A Schur complement for the Ising model in a tilted field on a graph of five sites and seven bonds

The bonds ⟨ij⟩ are 1–2, 1–3, 2–3, 2–4, 2–5, 3–4, 3–5. With Pauli matrices, H = Σ J ZᵢZⱼ − Σ h Xᵢ − Σ b Zᵢ. Enclose the lowest eigenvalue E₀ for
  (a) J = −2 on 2–3 and 2 elsewhere; h = 1 on sites 2, 3 and 2 elsewhere; b = 2
  (b) J = −3 on 2–3 and −2 elsewhere; h = 1; b = 2

Bounds, including intermediate ones, are rounded outwards (lower ones down, upper ones up). Percentages come from the rounded numbers as printed.

(a) No off-diagonal element is positive, so by Perron–Frobenius some ground state is nonnegative and has every symmetry. Up to the site permutations (1 4 5), (1 4) and (2 3), the amplitudes (with their weights) are ψ₁ on ↑↑↑↑↑ (1), ψ₂ on ↓↑↑↑↑ (3), ψ₃ on ↑↓↑↑↑ (2), ψ₄ on ↓↓↑↑↑ (6), ψ₅ on ↓↑↑↓↑ (3), ψ₆ on ↑↓↓↑↑ (1), ψ₇ on ↓↓↓↑↑ (3), ψ₈ on ↓↓↑↓↑ (6), ψ₉ on ↓↑↑↓↓ (1), ψ₁₀ on ↓↓↓↓↑ (3), ψ₁₁ on ↓↓↑↓↓ (2), ψ₁₂ on ↓↓↓↓↓ (1). The weight w counts the configurations that share an amplitude. H is symmetric for the squared norm Σ wψ², and ⟨H⟩ = Σ wψ(Hψ)/Σ wψ². On the amplitudes, H acts as
  (Hψ)₁ = −6ψ₂ − 2ψ₃
  (Hψ)₂ = −2ψ₁ − 4ψ₂ − 2ψ₄ − 4ψ₅
  (Hψ)₃ = −ψ₁ − 4ψ₃ − 6ψ₄ − ψ₆
  (Hψ)₄ = −ψ₂ − 2ψ₃ − ψ₇ − 4ψ₈
  (Hψ)₅ = −4ψ₂ − 8ψ₅ − 2ψ₈ − 2ψ₉
  (Hψ)₆ = −2ψ₃ − 16ψ₆ − 6ψ₇
  (Hψ)₇ = −2ψ₄ − 2ψ₆ − 4ψ₇ − 4ψ₁₀
  (Hψ)₈ = −4ψ₄ − ψ₅ + 4ψ₈ − ψ₁₀ − 2ψ₁₁
  (Hψ)₉ = −6ψ₅ − 12ψ₉ − 2ψ₁₁
  (Hψ)₁₀ = −4ψ₇ − 2ψ₈ + 8ψ₁₀ − 2ψ₁₂
  (Hψ)₁₁ = −6ψ₈ − ψ₉ + 8ψ₁₁ − ψ₁₂
  (Hψ)₁₂ = −6ψ₁₀ − 2ψ₁₁ + 20ψ₁₂

Single out ψ₆, which has the lowest diagonal entry. Call its index a, and write Hₐₖ for the coefficient of ψₖ in (Hψ)ₐ. The block Q of the other amplitudes has no positive off-diagonal element. So for any positive vector u, it exceeds the diagonal matrix of the ratios dₖ = (Qu)ₖ/uₖ by a sum of squares. Eliminating those amplitudes then proves H ≥ E, if E is below every dₖ and Σₖ HₐₖHₖₐ/(dₖ − E) ≤ Hₐₐ − E. With u = (1, 1, 2, 1, 2, 2, 1, 3, 1, 1, 1) the ratios are −10, −16, −15/2, −11, −14, −7, −5, −50/3, −4, −2, 12, and E = −17.37 passes:
  2/(−15/2 + 17.37) + 12/(−7 + 17.37) ≤ 1.3599 ≤ −16 + 17.37 = 1.37.

With u = (1, 1, 3, 1, 2, 5, 1, 3, 1, 1, 1) the ratios are −12, −16, −19/3, −16, −14, −26/5, −5, −50/3, −16, −2, 12, and E = −17.19 passes:
  2/(−19/3 + 17.19) + 12/(−26/5 + 17.19) ≤ 1.1851 ≤ −16 + 17.19 = 1.19.

For an upper bound, ψ = (0, 0, 3, 1, 0, 30, 5, 0, 0, 1, 0, 0) has Hψ = (−6, −2, −48, −11, 0, −516, −86, −5, 0, −12, 0, −6) and ⟨H⟩ = (−288 − 66 − 15480 − 1290 − 36)/(18 + 6 + 900 + 75 + 3) = −2860/167 ≤ −17.1257. Second-order perturbation theory, Hₐₐ − Σₖ HₐₖHₖₐ/(Hₖₖ − Hₐₐ), gives −16 − 1/6 − 1 ≈ −17.167, within the bounds.

Hence −17.19 ≤ E₀ ≤ −17.1257, a gap of 5.7% of the trial energy's depth below the best unsymmetrized configuration (at −16). Numerically (uncertified) E₀ ≈ −17.1541, so the lower bound has 56% of the slack.

(b) Now
  (Hψ)₁ = −25ψ₁ − 3ψ₂ − 2ψ₃
  (Hψ)₂ = −ψ₁ − 13ψ₂ − 2ψ₄ − 2ψ₅
  (Hψ)₃ = −ψ₁ − 3ψ₃ − 3ψ₄ − ψ₆
  (Hψ)₄ = −ψ₂ − ψ₃ + ψ₄ − ψ₇ − 2ψ₈
  (Hψ)₅ = −2ψ₂ − ψ₅ − 2ψ₈ − ψ₉
  (Hψ)₆ = −2ψ₃ + 7ψ₆ − 3ψ₇
  (Hψ)₇ = −2ψ₄ − ψ₆ + 3ψ₇ − 2ψ₁₀
  (Hψ)₈ = −2ψ₄ − ψ₅ + 5ψ₈ − ψ₁₀ − ψ₁₁
  (Hψ)₉ = −3ψ₅ + 11ψ₉ − 2ψ₁₁
  (Hψ)₁₀ = −2ψ₇ − 2ψ₈ − ψ₁₀ − ψ₁₂
  (Hψ)₁₁ = −3ψ₈ − ψ₉ + 9ψ₁₁ − ψ₁₂
  (Hψ)₁₂ = −3ψ₁₀ − 2ψ₁₁ − 5ψ₁₂

Single out ψ₁. With u = (1, …, 1) the ratios are −17, −7, −4, −6, 2, −2, 0, 6, −6, 4, −10, and E = −25.47 passes:
  3/(−17 + 25.47) + 2/(−7 + 25.47) ≤ 0.4625 ≤ −25 + 25.47 = 0.47.

With u = (3, 2, 1, 1, 1, 1, 1, 1, 1, 1, 1) the ratios are −43/3, −5, −7, −10, 0, −2, 0, 6, −6, 4, −10, and E = −25.38 passes:
  3/(−43/3 + 25.38) + 2/(−5 + 25.38) ≤ 0.3698 ≤ −25 + 25.38 = 0.38.

For an upper bound, ψ = (24, 2, 1, 0, 0, 0, 0, 0, 0, 0, 0, 0) has Hψ = (−608, −50, −27, −3, −4, −2, 0, 0, 0, 0, 0, 0) and ⟨H⟩ = (−14592 − 300 − 54)/(576 + 12 + 2) = −7473/295 ≤ −25.3322. Second-order perturbation theory gives −25 − 1/4 − 1/11 ≈ −25.341, within the bounds.

Hence −25.38 ≤ E₀ ≤ −25.3322, a gap of 14% of the trial energy's depth below the best unsymmetrized configuration (at −25). Numerically E₀ ≈ −25.3400, so the lower bound has 84% of the slack.